Three-index conditions on a few orbitals: 2H-1,2,3-triazole (C₂H₃N₃), (10e, 10o)

The model geometry is planar C2v, with these bond lengths in Å: C1–C2 1.40; C1–N3, C2–N1 1.32; N1–N2, N2–N3 1.31; C1–H1, C2–H2 1.07; N2–H3 1.01. Angles: N3–N2–N1 115°, H2–C2–N1 122°. H is the Coulomb Hamiltonian of 10 electrons in the 10 natural orbitals of a ¹A₁ CASSCF/def2-SVP solution, with 13 inner orbitals (7 a₁, 1 b₁, 5 b₂) kept full. This finite model is defined by its integrals in double precision, and its lower bounds say nothing about the continuum.

Orbitals (C2v labels; main atomic weights):
1 (a₁): σ(N2–H3); N2 2p 38%, H3 1s 26%, N2 2s 15%
2 (a₁): σ(C–N, N–H); N1/N3 2p 41%, C 2p 32%
3 (b₂): σ(C–N); N1/N3 2p 53%, C 2p 27%
4 (b₁): π(C–C, C–N); C 2p 77%, N1/N3 2p 21%
5 (a₂): π(C–N); N1/N3 2p 74%, C 2p 25%
6 (b₁): π*(C–N, N–N); N1/N3 2p 59%, C 2p 21%
7 (a₂): π*(C–C, C–N); C 2p 74%, N1/N3 2p 25%
8 (a₁): σ*(C–N); C 2p 33%, N1/N3 2p 28%, C 2s 17%
9 (b₂): σ*(C–N); C 2p 35%, N1/N3 2p 24%, C 2s 22%
10 (a₁): σ*(N2–H3); H3 1s 58%, N2 2p 22%

The determinant Φ with occupations |2222200000⟩ lies at −240.5879 hartree. E is H's lowest singlet eigenvalue, in millihartree (mEh) from there, and −E will be called the correlation energy. On which orbitals must T1 and T2′ be imposed to mend the DQG lower bound?

Energy bounds are rounded outwards (lower ones down, upper ones up). The gaps and percentages that follow come from the printed numbers.

⟨H⟩ is linear in the one- and two-electron density matrices (the moments), so its minimum under conditions that every state obeys is a lower bound, here certified in interval arithmetic. The minimizing moments are called the optimum. With annihilators a, occupations n = a†a and their total N, ⟨B†B⟩ ≥ 0 for any linear combination B of monomials aa (D), a†a† (Q) or a†a (G). For aaa (T1) or a†aa (T2), the three-electron terms cancel in ⟨B†B + BB†⟩ ≥ 0. T2′ is ⟨B†B + CC†⟩ ≥ 0, where C is of type a†aa and B adds single annihilators to it. The moments are spin-invariant, and obey the sum rules ⟨X(N − 10)⟩ = ⟨XS_z⟩ = 0 for X = 1 or a†a.

Full CI (4,956 ¹A₁ functions) gives a state Ψ with the leading weights |2222200000⟩ 0.912, |2222020000⟩ 0.020, |2221111000⟩ 0.019, |2220202000⟩ 0.0066, |0222200002⟩ 0.0041, |2212110100⟩ 0.0038 and occupations 1.985, 1.980, 1.979, 1.953, 1.921, 0.076, 0.049, 0.022, 0.018, 0.016. Ψ proves E ≤ −137.093 and is numerically exact, so a lower bound's gap to that is its own slack. DQG gives E ≥ −150.68 in 0.6 s, a gap of 13.587 mEh, or 9.9% of the correlation energy.

Restricted to k orbitals, T1 and T2′ are matrices with one row for each operator, or k(2k² − k + 1) spin-adapted rows. The DQG optimum, with (uncertified) occupations 1.983, 1.977, 1.976, 1.943, 1.911, 0.088, 0.058, 0.025, 0.021, 0.017, violates them by over 10⁻⁵ on 11 of the 45 pairs, 69 of the 120 triples and 187 of the 210 quadruples of orbitals. An eigenvalue is the least value of a condition's mean square over B with coefficients of norm 1. Each line below adds the conditions on one of the most violated sets to DQG, or on all sets of a size at once, as separate matrices.
orbitals | rows | lowest eigenvalue | E ≥ | DQG gap closed
{5,7} | 14 | −0.00097 | −150.68 | 0%
{4,10} | 14 | −0.00047 | −150.68 | 0%
{4,5,6} | 48 | −0.0041 | −150.61 | 0.5%
{4,5,7} | 48 | −0.0039 | −150.60 | 0.6%
{4,6,7} | 48 | −0.0033 | −150.66 | 0.1%
{4,5,6,7} | 116 | −0.0086 | −149.47 | 8.9%
{1,2,3,10} | 116 | −0.0068 | −150.54 | 1.0%
{2,4,7,9} | 116 | −0.0049 | −150.58 | 0.7%
{1,2,8,10} | 116 | −0.0043 | −150.41 | 2.0%
all pairs | 630 | – | −150.67 | 0.1%
all triples | 5760 | – | −150.41 | 2.0%

Now grow the best of those quadruples, 4 [π(C–C, C–N)], 5 [π(C–N)], 6 [π*(C–N, N–N)] and 7 [π*(C–C, C–N)], by adding each time the orbital that exposes the lowest eigenvalue. The DQG optimum violates T1 on the set. Take B₁ = a₇↑a₅↓a₅↑ and B₂ = a₇↑a₄↓a₄↑ (braces are anticommutators).
rounded mean of | Ψ | DQG
{B₁†, B₁} = n₅↑n₅↓n₇↑ + (1−n₅↑)(1−n₅↓)(1−n₇↑) = 1 − n₅↑ − n₅↓ − n₇↑ + n₅↑n₅↓ + n₅↑n₇↑ + n₅↓n₇↑ | 0.0288 | 0.0343
{B₂†, B₂} = n₄↑n₄↓n₇↑ + (1−n₄↑)(1−n₄↓)(1−n₇↑) | 0.0078 | −0.0001
{B₁†, B₂} = [n₇↑ + (1−n₇↑)]a†₅↑a†₅↓a₄↓a₄↑ = a†₅↑a†₅↓a₄↓a₄↑ | 0.0106 | 0.0119
The last column's −0.0001 for B₂ is already impossible, and the cross term makes it worse. For B = B₁ − 2B₂, ⟨B†B + BB†⟩ = 0.0343 − 4×0.0001 − 4×0.0119 = −0.0137, against 0.0176 in Ψ.
The DQG optimum violates T2′ on the set. Take B₁ = a†₆↓a₇↑a₄↑ and B₂ = a†₇↓a₇↑a₅↑.
rounded mean of | Ψ | DQG
{B₁†, B₁} = n₄↑(1−n₆↓)n₇↑ + (1−n₄↑)n₆↓(1−n₇↑) = n₆↓ − n₄↑n₆↓ + n₄↑n₇↑ − n₆↓n₇↑ | 0.0080 | 0.0005
{B₂†, B₂} = n₅↑n₇↑(1−n₇↓) + (1−n₅↑)(1−n₇↑)n₇↓ | 0.0063 | −0.0009
{B₁†, B₂} = −[n₇↑ + (1−n₇↑)]a†₄↑a†₇↓a₆↓a₅↑ = −a†₄↑a†₇↓a₆↓a₅↑ | −0.0045 | −0.0032
The last column's −0.0009 for B₂ is already impossible, and the cross term makes it worse. For B = B₁ + B₂, ⟨B†B + BB†⟩ = 0.0005 − 0.0009 − 2×0.0032 = −0.0068, against 0.0053 in Ψ. With 116 rows on {4,5,6,7} (0.5 s), E ≥ −149.47: 8.9% of the DQG gap is closed.

Adding orbital 1, 2, 3, 8, 9 or 10 would expose an eigenvalue of −0.0020, −0.0033, −0.0039, −0.0026, −0.0025 or −0.0017, so 3 [σ(C–N)] is next. The previous optimum violates T1 on the enlarged set. Take B₁ = a₇↑a₃↓a₃↑, B₂ = a₆↑a₅↑a₄↓ and B₃ = a₇↑a₄↓a₄↑, with {B₁†, B₂} = 0.
rounded mean of | Ψ | optimum
{B₁†, B₁} = n₃↑n₃↓n₇↑ + (1−n₃↑)(1−n₃↓)(1−n₇↑) = 1 − n₃↑ − n₃↓ − n₇↑ + n₃↑n₃↓ + n₃↑n₇↑ + n₃↓n₇↑ | 0.0244 | 0.0224
{B₂†, B₂} = n₄↓n₅↑n₆↑ + (1−n₄↓)(1−n₅↑)(1−n₆↑) | 0.0155 | 0.0132
{B₃†, B₃} = n₄↑n₄↓n₇↑ + (1−n₄↑)(1−n₄↓)(1−n₇↑) | 0.0078 | 0.0044
{B₁†, B₃} = [n₇↑ + (1−n₇↑)]a†₃↑a†₃↓a₄↓a₄↑ = a†₃↑a†₃↓a₄↓a₄↑ | 0.0013 | 0.0051
{B₂†, B₃} = −[n₄↓ + (1−n₄↓)]a†₅↑a†₆↑a₇↑a₄↑ = −a†₅↑a†₆↑a₇↑a₄↑ | −0.0100 | −0.0073
For B = B₁ − 2B₂ − 4B₃, the last column gives ⟨B†B + BB†⟩ = 0.0224 + 4×0.0132 + 16×0.0044 − 8×0.0051 − 16×0.0073 = −0.0120, against 0.0408 in Ψ.
The previous optimum violates T2′ on the enlarged set. Take B₁ = a†₆↓a₆↑a₅↑, B₂ = a†₄↓a₅↑a₄↑, B₃ = a†₃↓a₅↑a₃↑ and B₄ = a†₇↓a₇↑a₅↑.
rounded mean of | Ψ | optimum
{B₁†, B₁} = n₅↑n₆↑(1−n₆↓) + (1−n₅↑)(1−n₆↑)n₆↓ = n₆↓ + n₅↑n₆↑ − n₅↑n₆↓ − n₆↑n₆↓ | 0.01569 | 0.01322
{B₂†, B₂} = n₄↑(1−n₄↓)n₅↑ + (1−n₄↑)n₄↓(1−n₅↑) | 0.00650 | 0.00762
{B₃†, B₃} = n₃↑(1−n₃↓)n₅↑ + (1−n₃↑)n₃↓(1−n₅↑) | 0.00606 | 0.00299
{B₄†, B₄} = n₅↑n₇↑(1−n₇↓) + (1−n₅↑)(1−n₇↑)n₇↓ | 0.00627 | 0.00294
{B₁†, B₂} = −[n₅↑ + (1−n₅↑)]a†₄↓a†₆↑a₆↓a₄↑ = −a†₄↓a†₆↑a₆↓a₄↑ | 0.00760 | 0.00891
{B₁†, B₃} = −[n₅↑ + (1−n₅↑)]a†₃↓a†₆↑a₆↓a₃↑ = −a†₃↓a†₆↑a₆↓a₃↑ | −0.00089 | −0.00235
{B₁†, B₄} = [n₅↑ + (1−n₅↑)]a†₆↑a†₇↓a₇↑a₆↓ = a†₆↑a†₇↓a₇↑a₆↓ | −0.00725 | −0.00424
{B₂†, B₃} = [n₅↑ + (1−n₅↑)]a†₃↓a†₄↑a₄↓a₃↑ = a†₃↓a†₄↑a₄↓a₃↑ | −0.00096 | −0.00143
{B₂†, B₄} = −[n₅↑ + (1−n₅↑)]a†₄↑a†₇↓a₇↑a₄↓ = −a†₄↑a†₇↓a₇↑a₄↓ | −0.00182 | −0.00132
{B₃†, B₄} = −[n₅↑ + (1−n₅↑)]a†₃↑a†₇↓a₇↑a₃↓ = −a†₃↑a†₇↓a₇↑a₃↓ | −0.00063 | −0.00116
For B = 3B₁ − 2B₂ + 2B₃ + 3B₄, the last column gives ⟨B†B + BB†⟩ = 9×0.01322 + 4×0.00762 + 4×0.00299 + 9×0.00294 − 12×0.00891 − 12×0.00235 − 18×0.00424 + 8×0.00143 + 12×0.00132 − 12×0.00116 = −0.01020, against 0.03746 in Ψ. With 230 rows on {3,4,5,6,7} (0.8 s), E ≥ −149.26: 10% of the DQG gap is closed.

Adding orbital 1, 2, 8, 9 or 10 would expose an eigenvalue of −0.0046, −0.0040, −0.0058, −0.0036 or −0.0024, so 8 [σ*(C–N)] is next. The previous optimum violates T1 on the enlarged set. Take B₁ = a₈↓a₈↑a₄↑, B₂ = a₇↓a₆↑a₅↑ and B₃ = a₇↓a₇↑a₄↑, with {B₁†, B₂} = 0.
rounded mean of | Ψ | optimum
{B₁†, B₁} = n₄↑n₈↑n₈↓ + (1−n₄↑)(1−n₈↑)(1−n₈↓) = 1 − n₄↑ − n₈↑ − n₈↓ + n₄↑n₈↑ + n₄↑n₈↓ + n₈↑n₈↓ | 0.02339 | 0.02190
{B₂†, B₂} = n₅↑n₆↑n₇↓ + (1−n₅↑)(1−n₆↑)(1−n₇↓) | 0.01590 | 0.01320
{B₃†, B₃} = n₄↑n₇↑n₇↓ + (1−n₄↑)(1−n₇↑)(1−n₇↓) | 0.00735 | 0.00458
{B₁†, B₃} = [n₄↑ + (1−n₄↑)]a†₈↑a†₈↓a₇↓a₇↑ = a†₈↑a†₈↓a₇↓a₇↑ | 0.00145 | 0.00434
{B₂†, B₃} = [n₇↓ + (1−n₇↓)]a†₅↑a†₆↑a₇↑a₄↑ = a†₅↑a†₆↑a₇↑a₄↑ | 0.01003 | 0.00733
For B = B₁ + 2B₂ − 4B₃, the last column gives ⟨B†B + BB†⟩ = 0.02190 + 4×0.01320 + 16×0.00458 − 8×0.00434 − 16×0.00733 = −0.00402, against 0.03251 in Ψ.
The previous optimum violates T2′ on the enlarged set. Take B₁ = a†₅↓a₆↑a₄↑, B₂ = a†₃↓a₈↑a₄↑, B₃ = a†₄↓a₇↑a₄↑ and B₄ = a†₆↓a₇↑a₆↑, with {B₂†, B₄} = 0.
rounded mean of | Ψ | optimum
{B₁†, B₁} = n₄↑(1−n₅↓)n₆↑ + (1−n₄↑)n₅↓(1−n₆↑) = n₅↓ − n₄↑n₅↓ + n₄↑n₆↑ − n₅↓n₆↑ | 0.02905 | 0.03406
{B₂†, B₂} = (1−n₃↓)n₄↑n₈↑ + n₃↓(1−n₄↑)(1−n₈↑) | 0.02351 | 0.02219
{B₃†, B₃} = n₄↑(1−n₄↓)n₇↑ + (1−n₄↑)n₄↓(1−n₇↑) | 0.01562 | 0.01301
{B₄†, B₄} = n₆↑(1−n₆↓)n₇↑ + (1−n₆↑)n₆↓(1−n₇↑) | 0.00788 | 0.00838
{B₁†, B₂} = −[n₄↑ + (1−n₄↑)]a†₃↓a†₆↑a₈↑a₅↓ = −a†₃↓a†₆↑a₈↑a₅↓ | −0.00377 | −0.00292
{B₁†, B₃} = −[n₄↑ + (1−n₄↑)]a†₄↓a†₆↑a₇↑a₅↓ = −a†₄↓a†₆↑a₇↑a₅↓ | −0.01802 | −0.01886
{B₁†, B₄} = −[n₆↑ + (1−n₆↑)]a†₄↑a†₆↓a₇↑a₅↓ = −a†₄↑a†₆↓a₇↑a₅↓ | 0.00588 | 0.00971
{B₂†, B₃} = −[n₄↑ + (1−n₄↑)]a†₄↓a†₈↑a₇↑a₃↓ = −a†₄↓a†₈↑a₇↑a₃↓ | 0.00291 | 0.00605
{B₃†, B₄} = [n₇↑ + (1−n₇↑)]a†₄↑a†₆↓a₆↑a₄↓ = a†₄↑a†₆↓a₆↑a₄↓ | −0.00760 | −0.00879
For B = 2B₁ − B₂ + 5B₃ + 3B₄, the last column gives ⟨B†B + BB†⟩ = 4×0.03406 + 0.02219 + 25×0.01301 + 9×0.00838 + 4×0.00292 − 20×0.01886 + 12×0.00971 − 10×0.00605 − 30×0.00879 = −0.01410, against 0.06927 in Ψ. With 402 rows on {3,4,5,6,7,8} (0.9 s), E ≥ −148.48: 16% of the DQG gap is closed.

Adding orbital 1, 2, 9 or 10 would expose an eigenvalue of −0.0052, −0.0051, −0.0057 or −0.0062, so 10 [σ*(N2–H3)] is next. With 644 rows on {3,4,5,6,7,8,10} (1.5 s), E ≥ −148.03: 20% of the DQG gap is closed.

Adding orbital 1, 2 or 9 would expose an eigenvalue of −0.0064, −0.0056 or −0.0060, so 1 [σ(N2–H3)] is next. With 968 rows on {1,3,4,5,6,7,8,10} (2.7 s), E ≥ −147.31: 25% of the DQG gap is closed.

Adding orbital 2 or 9 would expose an eigenvalue of −0.0060 or −0.0070, so 9 [σ*(C–N)] is next. With 1,386 rows on {1,3,4,5,6,7,8,9,10} (5.3 s), E ≥ −144.37: 46% of the DQG gap is closed.

Orbital 2 [σ(C–N, N–H)] comes last. With 1,910 rows on {1,2,3,4,5,6,7,8,9,10} (12 s), E ≥ −137.618: 96% of the DQG gap is closed, and 0.525 mEh (0.38% of the correlation energy) is left.